Raising a lower bound with dressed operators: 7 electrons in 5 orbitals of SCl at 1.97 Å

SCl, with its nuclei 1.97 Å apart along z. We keep 7 electrons in 5 localized ROHF/cc-pVDZ orbitals of the doublet, and freeze the other 26. Filled in the mean field: 1 = py(Cl), 2 = px(Cl), 3 = σ(S–Cl). Half filled: 4 = py(S). Empty: 5 = σ*(S–Cl).

Let a_p and b_p remove an up and a down electron from orbital p, and E_pq = a_p†a_q + b_p†b_q. Then H = Σ h_pq E_pq + ½ Σ (pq|rs) (E_pq E_rs − δ_qr E_ps) is defined by these rounded integrals, with h_pq = h_qp and (pq|rs) = (qp|rs) = (rs|pq). Any others are set to zero. That can drop small repulsion integrals, apart from their mean field, which we add to h. With that and the rounding, this H is only a model of the active space. Energies are in millihartree.
h11 = −2988, h22 = −2993, h33 = −3415, h44 = −2189, h55 = −2450, h14 = 132, h35 = 314
(11|11) = 492, (11|22) = 455, (11|33) = 433, (11|44) = 280, (11|55) = 365, (22|22) = 533, (22|33) = 428, (22|44) = 255, (22|55) = 361, (33|33) = 594, (33|44) = 362, (33|55) = 463, (44|44) = 452, (44|55) = 371, (55|55) = 426
(12|12) = 27, (13|13) = 35, (14|14) = 39, (15|15) = 17, (23|23) = 29, (24|24) = 3, (25|25) = 16, (34|34) = 11, (35|35) = 108, (45|45) = 20
(11|14) = −61, (11|35) = −87, (22|14) = −60, (22|35) = −102, (33|14) = −3, (33|35) = −33, (44|14) = 54, (44|35) = 69, (55|14) = 8, (55|35) = 6
(12|24) = −8, (13|15) = −15, (13|34) = 6, (13|45) = 15, (14|35) = 49, (15|34) = 6, (23|25) = −19, (34|45) = 13

E₀ is the lowest energy of this finite-basis H for 7 electrons with total spin 1/2. ⟨H⟩ is linear in the moments γ_pq = ⟨E_pq⟩ and Γ(pq|rs) = ⟨E_pq E_rs⟩ − δ_qr γ_ps, the spin-free one- and two-electron reduced density matrices (RDMs). As H is real, we can take the state to be real, with γ_pq = γ_qp and Γ(pq|rs) = Γ(rs|pq) = Γ(qp|sr). Minimizing ⟨H⟩ over all values of the moments that meet a chosen set of necessary conditions is a semidefinite program, and gives a lower bound (the variational 2-RDM method, or bootstrap).

Our operators are the excitations E_pq, the triplet excitations M_pq = √6 b_p†a_q, the singlet pairs S_pq = b_q a_p + b_p a_q, the triplet pairs T_pq = √6 a_q a_p, the hole pairs S† and T†, and c_p = √2 a_p and c†. The square roots only clear fractions. Averaging a state over all directions of its spin leaves γ and Γ unchanged, so we always do so, for trial states too. Then γ and Γ determine the averages of our operators' products. Normal ordering gives
⟨E_pq†E_rs⟩ = δ_pr γ_qs + Γ(qp|rs)
⟨M_pq†M_rs⟩ = 3δ_pr γ_qs − Γ(qp|rs) − 2Γ(qs|rp)
⟨S_pq†S_rs⟩ = Γ(pr|qs) + Γ(ps|qr)

The N-representability conditions that we impose are:
- Sum rules, two for the number of electrons and one for the total spin: Σ γ_pp = 7, Σ_r Γ(pq|rr) = 6γ_pq and Σ Γ(pq|qp) = −12.
- Box bounds: 0 ≤ γ_pp ≤ 2, 0 ≤ Γ(pp|qq) ≤ 4, and any other γ is within ±1 and Γ within ±2.
- ⟨A†A⟩ ≥ 0 for each single operator A above.
- The square O†O has ⟨O†O⟩ ≥ 0 for every real combination O of the operators in a chosen basis, so that their moment matrix ⟨A†B⟩ is positive semidefinite. It has a block for each type of operator, and the constant 1 counts as type E. Complete blocks give the P (S, T), Q (S†, T†) and G (E, M) conditions.

This H is small enough to diagonalize, so we do that first. To make a trial state, we take the main kets of the exact lowest state, and optimize and round their amplitudes. This trial state, which we don't normalize, gives an upper bound. In its kets, pq creates the singlet pair a_p†b_q† + a_q†b_p†, pp creates a_p†b_p†, and a lone p creates a_p†.
ψ = 100|11 22 33 4⟩ − 8|11 22 55 4⟩ − 4|22 33 44 1⟩ + 4|22 35 44 1⟩ − 2|11 22 34 5⟩ − 2|11 33 55 4⟩ − 2|22 33 55 4⟩ − |13 22 44 5⟩ − |22 44 55 1⟩
Its energy is U ≈ −12552.936, and its correlation energy, counted from its first ket, is 13.9. The orbitals hold 1.99, 2.00, 1.98, 1.01 and 0.02 electrons. By the gap we mean U minus the lower bound, and by a gain or loss a rise or fall of the lower bound. We also solve with complete blocks beforehand, and use that bound and E₀ to judge our progress and decide when to stop.

We start with these operators in the basis:
Complete blocks: S†, T†
The bound is then −12574.83.

The solver's cost grows with the size of the moment matrix, so here we add dressed operators: fixed combinations of up to 8 terms, each of which takes only one row. To find candidates, we take the matrix that each block would have if it were complete, as 1 − θ times its value at the minimizer plus θ times its value in ψ. We search it for small submatrices with a negative eigenvalue, and round the lowest eigenvectors of the most promising. There are three ways to use each: imposing only its own square, adding it to the basis as one operator, so that it can mix with the others in its block, and adding each of its terms separately. Each way includes the one before. At each step we try each candidate as one operator, and keep the one that gains most. Afterwards we compare the three ways for the winner and a random sample of the others. Choices are made before rounding, and ties or very near ties are broken arbitrarily. Gains, losses and computed bounds follow from the rounded gaps, so a very small gain or loss shows as zero. Moments, matrix entries, weights and other diagnostics are each rounded from unrounded values, so they can disagree in the last digits, or show as zero when small. Numbers are computed in floating point unless they are called proved. Proved bounds are rounded outwards, and the windows between them come from the printed numbers, as do percentages. By the minimizer we mean the optimal moments, taken near their analytic centre if they aren't unique.

The dual solution is a certificate: it writes ⟨H⟩ as the bound plus nonnegative terms, such as weighted squares. A term's slack is its value in ψ, so the slacks add up to the gap and show where the bound, or ψ, falls short. In a tight certificate, an operator's square can therefore have a large weight only if the operator nearly annihilates ψ. A certificate's split into squares isn't unique, so squares that we quote in different places can come from different splits. If a square averages to −v at the minimizer, forcing it up to zero should raise the bound by about kv²/2, where k is its stiffness. A new operator often gains more than that, since it allows other squares too. One extra solve gives the stiffness of every square: 1/k = gᵀ(∇²Φ)⁻¹g, where g is the gradient of that average with respect to the independent moments, and Φ = −μ Σ log det is the interior-point solver's barrier, summed over the blocks and scalar inequalities, at the central path's point with μ = gap/200.

Step 1. The gap is 21.89. We try 13 candidates, and show 5.
The off-diagonal moments that lower the minimizer's energy most, relative to ψ, are Γ(22|35) = 0.10 (0.03 in ψ; coefficient −204 in ⟨H⟩, counting every term with this moment), Γ(35|44) = −0.09 (0.01 in ψ; coefficient 138 in ⟨H⟩) and Γ(11|35) = 0.11 (0.03 in ψ; coefficient −174 in ⟨H⟩).
The minimizer has Γ(35|55) = 0.14 (0.00 in ψ; coefficient 12 in ⟨H⟩), γ55 = 0.05, Γ(33|55) = 0.02, Γ(35|53) = 0.00 and Γ(55|55) = 0.05. For O = M55 + 0.9 M35,
⟨O†O⟩ = [3γ55 − 3Γ(55|55)] + 0.81[3γ55 − 2Γ(33|55) − Γ(35|53)] − 5.4Γ(35|55) = 0.00 + 0.09 − 0.76 = −0.67, against 0.060 in ψ.
θ | O | ⟨O†O⟩ | in ψ | k | kv²/2 | gain from its square | as one operator | as separate terms
0 | E35 − 0.7 E55 + 0.6 E44 − 0.3 E11 + 0.2 E53 | −0.39 | 0.044 | 84 | 6.4 | 5.53 | 5.53 | 7.90
0.7 | E35 + 0.6 E44 − 0.6 E55 − 0.3 E33 + 0.1 E41 + 0.1 E53 | −0.35 | 0.006 | 120 | 7.4 | 6.50 | 6.50 | 15.02
0 | E35 + E44 − 0.5 E22 | −0.20 | 0.019 | 220 | 4.4 | 4.31 | 4.31 | 4.37
0 | M55 + 0.9 M35 | −0.67 | 0.060 | 19 | 4.3 | 4.30 | 4.30 | 4.51
0.7 | M55 + 0.8 M35 | −0.60 | 0.052 | 24 | 4.3 | 4.41 | 4.41 | 4.51
We keep E35 + 0.6 E44 − 0.6 E55 − 0.3 E33 + 0.1 E41 + 0.1 E53. The sum E33 + E55 counts the electrons in σ(S–Cl) and σ*(S–Cl) together, and that number fluctuates much less than its parts: its variance is 0.0032 in ψ, against 0.030 for E33 alone.

Step 2. The gap is 15.39. We try 11 candidates, and show 5.
Slack in each block or other part of the certificate, leaving out any that rounds to zero: single operators 0.9, E 0.2, S† 8.0, T† 6.3.
Terms with most slack, taking at most one from each block: the square of S33† + 0.45 S44† + 0.2 S55† − 0.12 S35† + … with weight 87 has 4.7; the square of T13† − 0.27 T34† + 0.13 T45† + 0.13 T15† with weight 121 has 3.5.
The minimizer has Γ(45|45) = −0.29 (0.00 in ψ; coefficient 20 in ⟨H⟩), Γ(11|44) = 1.97, Γ(14|41) = −0.98, Γ(14|44) = 0.10, Γ(15|45) = 0.07, Γ(44|44) = 0.07 and Γ(55|55) = 0.05. For O = S44 + S55 − 0.2 S14,
⟨O†O⟩ = 2Γ(44|44) + 2Γ(55|55) + 0.04[Γ(11|44) + Γ(14|41)] + 4Γ(45|45) − 0.8Γ(14|44) − 0.8Γ(15|45) = 0.14 + 0.10 + 0.04 − 1.16 − 0.08 − 0.06 = −1.02, against 0.06 in ψ.
θ | O | ⟨O†O⟩ | in ψ | k | kv²/2 | gain from its square | as one operator | as separate terms
0.7 | E35 + 0.5 E14 + 0.1 E41 + 0.1 E53 − 0.03 E11 | −0.057 | 0.0016 | 16000 | 26 | 8.08 | 8.74 | 10.52
0.7 | E35 + 0.1 E41 + 0.1 E53 | −0.036 | 0.0020 | 32000 | 21 | 7.40 | 8.29 | 8.47
0 | E35 + 0.2 E41 | −0.023 | 0.026 | 7400 | 2.0 | 1.71 | 3.14 | 3.15
0 | S44 + S55 | −0.94 | 0.052 | 10 | 4.4 | 2.00 | 2.00 | 2.03
0 | S44 + S55 − 0.2 S14 | −1.0 | 0.06 | 10 | 5.0 | 2.16 | 2.16 | 2.16
We keep E35 + 0.5 E14 + 0.1 E41 + 0.1 E53 − 0.03 E11. To see why E35 and E53 go together, note that E35|11 22 55 4⟩ = E53|11 22 33 4⟩. These kets have amplitudes −8 and 100 in ψ, so they cancel in E35 + 0.08 E53. Its square averages to 0.0088 in ψ, against 0.021 for E35 alone.

Step 3. The gap is 6.65. We try 11 candidates, and show 4.
Terms with most slack: the square of S33† + 0.88 S44† − 0.42 S35† + 0.2 S55† + … with weight 42 has 2.5; the square of T34† + 0.87 T13† + 0.11 T45† − 0.07 T15† with weight 43 has 1.4.
The minimizer has Γ(15|54) = −0.064 (0.00 in ψ; coefficient 0 in ⟨H⟩), γ55 = 0.030, Γ(15|51) = −0.02 and Γ(45|54) = −0.03. For O = E45 + 0.9 E15,
⟨O†O⟩ = [γ55 + Γ(45|54)] + 0.81[γ55 + Γ(15|51)] + 1.8Γ(15|54) = 0.000 + 0.008 − 0.115 = −0.107, against 0.009 in ψ.
θ | O | ⟨O†O⟩ | in ψ | k | kv²/2 | gain from its square | as one operator | as separate terms
0 | E45 + 0.9 E15 | −0.11 | 0.009 | 69 | 0.42 | 0.40 | 0.40 | 0.40
0.7 | E45 + 0.9 E15 + 0.1 E54 | −0.13 | 0.019 | 68 | 0.57 | 0.56 | 0.56 | 1.34
0 | E45 + 0.2 E43 | −0.024 | 0.038 | 1700 | 0.49 | 0.59 | 0.59 | 0.99
0.7 | S55 + 0.9 S44 + 0.1 S33 | −0.62 | 0.024 | 12 | 2.3 | 1.90 | 1.90 | 2.00
We keep S55 + 0.9 S44 + 0.1 S33. Note that S55|11 22 55 4⟩ = S33|11 22 33 4⟩. These kets have amplitudes −8 and 100 in ψ, so they cancel in S55 + 0.08 S33. Its square averages to 0.0039 in ψ, against 0.029 for S55 alone.

Step 4. The gap is 4.75. We try 12 candidates, and show 4.
Slack by part: single operators 0.77, E 0.30, S 0.13, S† 2.57, T† 0.98.
Terms with most slack: the square of S33† − 0.95 S35† + 0.16 S11† + 0.15 S14† + … with weight 58 has 1.2; the square of T13† + 0.7 T34† + 0.09 T45† + 0.03 T15† with weight 65 has 0.8.
The minimizer has Γ(35|35) = −0.20 (−0.16 in ψ; coefficient 108 in ⟨H⟩) and Γ(33|35) = −0.07 (0.02 in ψ; coefficient −66 in ⟨H⟩). For A = E35, B = E41, C = E53 and D = E33,
⟨A†A⟩ = γ55 + Γ(35|53) = 0.0232
⟨A†B⟩ = Γ(14|35) = −0.098, ⟨B†B⟩ = γ11 + Γ(14|41) = 1.00
⟨A†C⟩ = Γ(35|35) = −0.205, ⟨B†C⟩ = Γ(14|53) = 0.00, ⟨C†C⟩ = γ33 + Γ(35|53) = 1.98
⟨A†D⟩ = γ35 + Γ(33|35) = −0.12, ⟨B†D⟩ = Γ(14|33) = 0.00, ⟨C†D⟩ = Γ(33|35) = −0.07, ⟨D†D⟩ = γ33 + Γ(33|33) = 3.96
So O = A + 0.1B + 0.1C + 0.03D has ⟨O†O⟩ = −0.012, against 0.0079 in ψ.
θ | O | ⟨O†O⟩ | in ψ | k | kv²/2 | gain from its square | as one operator | as separate terms
0.7 | E15 + 0.9 E45 | −0.092 | 0.0082 | 90 | 0.38 | 0.26 | 0.26 | 0.27
0 | E35 + 0.1 E41 + 0.1 E53 + 0.03 E33 | −0.012 | 0.0079 | 13000 | 0.94 | 0.77 | 1.52 | 1.64
0.7 | S45 + 0.7 S15 + 0.1 S34 + 0.03 S13 | −0.084 | 0.020 | 160 | 0.56 | 0.38 | 0.38 | 0.82
0.7 | S45 + 0.8 S15 | −0.065 | 0.017 | 120 | 0.25 | 0.17 | 0.17 | 0.18
We keep E35 + 0.1 E41 + 0.1 E53 + 0.03 E33. Since E35 puts an electron into the nearly full σ(S–Cl), it nearly annihilates ψ, and its square averages to only 0.021 there.

Step 5. The gap is 3.23. We try 14 candidates, and show 6.
The minimizer has Γ(34|45) = −0.122 (−0.04 in ψ; coefficient 26 in ⟨H⟩), Γ(45|54) = −0.024 (−0.012 in ψ; coefficient 20 in ⟨H⟩), γ33 = 1.98, γ35 = 0.002, γ55 = 0.024 and Γ(34|43) = −0.98. For O = E45 + 0.1 E43,
⟨O†O⟩ = [γ55 + Γ(45|54)] + 0.01[γ33 + Γ(34|43)] + 0.2[γ35 + Γ(34|45)] = 0.0000 + 0.0100 − 0.0240 = −0.0140, against 0.013 in ψ.
θ | O | ⟨O†O⟩ | in ψ | k | kv²/2 | gain from its square | as one operator | as separate terms
0 | E45 + 0.6 E15 + 0.1 E43 | −0.034 | 0.017 | 150 | 0.09 | 0.07 | 0.07 | 0.49
0 | E45 + 0.1 E43 | −0.014 | 0.013 | 3100 | 0.30 | 0.33 | 0.33 | 0.41
0 | M35 + 0.4 M14 − 0.4 M55 − 0.1 M44 − 0.1 M53 | −0.034 | 0.032 | 230 | 0.13 | 0.13 | 0.13 | 0.71
0 | S55 + 0.1 S33 + 0.02 S22 | −0.017 | 0.0040 | 310 | 0.04 | 0.03 | 0.10 | 0.10
0.7 | S55 + 0.1 S33 + 0.02 S11 + 0.02 S22 | −0.020 | 0.0025 | 310 | 0.06 | 0.03 | 0.12 | 0.13
0.7 | S55 + 0.09 S33 + 0.02 S11 | −0.018 | 0.0028 | 310 | 0.05 | 0.03 | 0.11 | 0.11
We keep E45 + 0.1 E43. Since E45 takes an electron from the nearly empty σ*(S–Cl), it nearly annihilates ψ, and its square averages to only 0.0075 there.

Step 6. The gap is 2.902. We try 14 candidates, and show 6.
The minimizer has Γ(15|54) = −0.019 (0.000 in ψ; coefficient 0 in ⟨H⟩), γ44 = 1.013, γ55 = 0.023, Γ(11|44) = 2.002, Γ(14|41) = −1.001, Γ(14|55) = −0.008 and Γ(55|55) = 0.018. For O = M55 − 0.8 M14,
⟨O†O⟩ = [3γ55 − 3Γ(55|55)] + 0.64[3γ44 − 2Γ(11|44) − Γ(14|41)] + 1.6[Γ(14|55) + 2Γ(15|54)] = 0.015 + 0.023 − 0.074 = −0.036, against 0.023 in ψ.
θ | O | ⟨O†O⟩ | in ψ | k | kv²/2 | gain from its square | as one operator | as separate terms
0 | E15 + E45 | −0.037 | 0.010 | 74 | 0.051 | 0.051 | 0.064 | 0.158
0.7 | E15 + 0.7 E45 + 0.5 E13 | −0.033 | 0.0027 | 180 | 0.10 | 0.085 | 0.087 | 0.606
0 | M55 − 0.8 M14 | −0.036 | 0.023 | 26 | 0.017 | 0.013 | 0.013 | 0.013
0.7 | M35 − 0.5 M55 + 0.3 M14 − 0.08 M53 | −0.030 | 0.0022 | 450 | 0.20 | 0.207 | 0.207 | 0.315
0 | S45 + 0.9 S15 | −0.025 | 0.020 | 89 | 0.028 | 0.024 | 0.024 | 0.024
0.7 | S55 + 0.3 S35 + 0.2 S44 + 0.1 S33 + 0.02 S11 + 0.02 S22 | −0.024 | 0.0033 | 1000 | 0.29 | 0.282 | 0.290 | 0.314
We keep S55 + 0.3 S35 + 0.2 S44 + 0.1 S33 + 0.02 S11 + 0.02 S22.

Step 7. The gap is 2.612. We try 12 candidates, and show 4.
The minimizer has Γ(15|54) = −0.013 (0.000 in ψ; coefficient 0 in ⟨H⟩) and Γ(34|45) = −0.10 (−0.04 in ψ; coefficient 26 in ⟨H⟩). For A = S45, B = S15 and C = S34,
⟨A†A⟩ = Γ(44|55) + Γ(45|54) = 0.010
⟨A†B⟩ = Γ(14|55) + Γ(15|54) = −0.022, ⟨B†B⟩ = Γ(11|55) + Γ(15|51) = 0.015
⟨A†C⟩ = Γ(34|45) + Γ(35|44) = −0.07, ⟨B†C⟩ = Γ(13|54) + Γ(14|53) = 0.01, ⟨C†C⟩ = Γ(33|44) + Γ(34|43) = 1.00
So O = A + 0.8B + 0.1C has ⟨O†O⟩ = −0.018, against 0.023 in ψ.
θ | O | ⟨O†O⟩ | in ψ | k | kv²/2 | gain from its square | as one operator | as separate terms
0 | E45 + 0.8 E15 + 0.5 E13 + 0.1 E43 | −0.028 | 0.011 | 110 | 0.043 | 0.043 | 0.128 | 0.722
0 | M55 − 0.6 M14 − 0.2 M35 | −0.034 | 0.017 | 36 | 0.021 | 0.022 | 0.022 | 0.066
0 | S45 + 0.9 S15 | −0.017 | 0.020 | 72 | 0.010 | 0.010 | 0.010 | 0.010
0 | S45 + 0.8 S15 + 0.1 S34 | −0.018 | 0.023 | 96 | 0.016 | 0.017 | 0.017 | 0.020
We keep E45 + 0.8 E15 + 0.5 E13 + 0.1 E43.

Step 8. The gap is 2.484. We try 9 candidates, and show 5.
The minimizer has Γ(55|55) = 0.022 (0.014 in ψ) and Γ(35|53) = 0.0046 (0.0019 in ψ; coefficient 108 in ⟨H⟩). For A = M55 and B = M33,
⟨A†A⟩ = 3γ55 − 3Γ(55|55) = 0
⟨A†B⟩ = −Γ(33|55) − 2Γ(35|53) = −0.014, ⟨B†B⟩ = 3γ33 − 3Γ(33|33) = 0.010
So O = A + 0.7B has ⟨O†O⟩ = −0.015, against 0.0055 in ψ.
θ | O | ⟨O†O⟩ | in ψ | k | kv²/2 | gain from its square | as one operator | as separate terms
0 | E45 + 0.5 E13 − 0.4 E15 + 0.1 E43 | −0.011 | 0.0051 | 9700 | 0.59 | 0.466 | 0.593 | 0.594
0 | E45 + 0.6 E13 + 0.1 E43 | −0.0084 | 0.0058 | 17000 | 0.60 | 0.543 | 0.593 | 0.594
0 | E45 − 0.8 E15 + 0.1 E43 | −0.0088 | 0.0090 | 9200 | 0.36 | 0.277 | 0.593 | 0.594
0 | M55 + 0.7 M33 | −0.015 | 0.0055 | 710 | 0.080 | 0.083 | 0.083 | 0.083
0 | S55 + 0.1 S33 + 0.07 S14 + 0.03 S11 + 0.02 S22 | −0.0030 | 0.0079 | 870 | 0.004 | 0.005 | 0.029 | 0.039
We keep E45 + 0.5 E13 − 0.4 E15 + 0.1 E43.

Step 9. The gap is 1.891. We try 14 candidates, and show 5.
The minimizer has Γ(34|45) = −0.08 (−0.04 in ψ; coefficient 26 in ⟨H⟩) and Γ(35|35) = −0.167 (−0.157 in ψ; coefficient 108 in ⟨H⟩). For A = M35, B = M53 and C = M44,
⟨A†A⟩ = 3γ55 − 2Γ(33|55) − Γ(35|53) = 0.0408
⟨A†B⟩ = −3Γ(35|35) = 0.502, ⟨B†B⟩ = 3γ33 − 2Γ(33|55) − Γ(35|53) = 5.93
⟨A†C⟩ = −2Γ(34|45) − Γ(35|44) = 0.163, ⟨B†C⟩ = −2Γ(34|45) − Γ(35|44) = 0.16, ⟨C†C⟩ = 3γ44 − 3Γ(44|44) = 2.99
So O = A − 0.1B − 0.05C has ⟨O†O⟩ = −0.0075, against 0.0067 in ψ.
θ | O | ⟨O†O⟩ | in ψ | k | kv²/2 | gain from its square | as one operator | as separate terms
0.7 | E35 + 0.4 E14 + 0.3 E44 − 0.12 E11 + 0.1 E53 + 0.07 E41 − 0.05 E33 | −0.0025 | 0.00030 | 73000 | 0.23 | 0.221 | 0.416 | 0.495
0 | M35 − 0.1 M53 − 0.05 M44 | −0.0075 | 0.0067 | 920 | 0.026 | 0.018 | 0.018 | 0.054
0.7 | M35 − 0.08 M53 − 0.03 M44 | −0.0078 | 0.0017 | 970 | 0.030 | 0.021 | 0.021 | 0.054
0 | S55 + 0.1 S33 + 0.06 S14 + 0.03 S11 + 0.02 S22 | −0.0049 | 0.0066 | 830 | 0.010 | 0.016 | 0.037 | 0.064
0.7 | S55 + 0.1 S35 + 0.08 S33 + 0.02 S11 + 0.02 S14 + 0.02 S22 | −0.0039 | 0.00081 | 1500 | 0.011 | 0.022 | 0.050 | 0.064
We keep E35 + 0.4 E14 + 0.3 E44 − 0.12 E11 + 0.1 E53 + 0.07 E41 − 0.05 E33. Note that E44|11 22 33 4⟩ = 0.5 E11|11 22 33 4⟩. So this ket of ψ is annihilated by E44 − 0.5 E11. Its square averages to 0.013 in ψ, against 1.0 for E44 alone.

With 9 dressed operators, the bound is −12554.411 and the gap is 1.475. We stop here, because the gap meets our target of 1.547. We did try 13 more candidates, which would have gained up to 0.068, but we leave them out. The operators' squares alone would leave a gap of 2.212, and their separate terms (18 operators) would leave 1.350.
For comparison, a greedy search with up to 9 plain operators picks these, with the gap after each: M35 and M55 → 17.38; E35, E41 and E53 → 9.46; M53 → 7.32; M44 → 5.52; E14 → 4.83; E11 → 4.55.

Completing every block, which gives all of P, Q and G, would leave a gap of 1.156. Adding the T1 and T2 conditions as well, ⟨O†O + OO†⟩ ≥ 0 for every cubic O, would leave 0.167.

The sum-of-squares certificate for the conditions that we chose, rounded to rational numbers and verified in exact arithmetic, proves E₀ ≥ −12554.412. These are some of its main squares:
weight | operator | slack
165 | S13† − 0.22 S15† + 0.06 S45† − 0.03 S34† | 0.01
144 | S22† − 0.07 S35† + 0.05 S33† + 0.05 S11† + … | 0.001
115 | S11† − 0.27 S14† + 0.07 S33† − 0.06 S35† + … | 0.02
109 | T13† − 0.17 T15† + 0.05 T34† + 0.04 T45† | 0.01
106 | S33† − 0.09 S35† + 0.08 S55† + 0.05 S14† + … | 0.04
82 | E45 + 0.71 E13 + 0.1 E43 + 0.04 E15 | 0.41
Note that S13†|22 35 44 1⟩ = −S45†|11 22 33 4⟩ and S13†|13 22 44 5⟩ = 2 S45†|11 22 33 4⟩. In ψ, |22 35 44 1⟩, |13 22 44 5⟩ and |11 22 33 4⟩ have amplitudes 4, −1 and 100, so they cancel in S13† + 0.06 S45†. Its square averages to 0.000076 in ψ, against 0.0036 for S13† alone.

With the trial state, we have proved −12554.412 ≤ E₀ ≤ −12552.936, a window of 1.476, or 11% of ψ's correlation energy. Our earlier diagonalization gave E₀ ≈ −12553.066, so the lower bound is off by 1.346 and the upper by 0.130.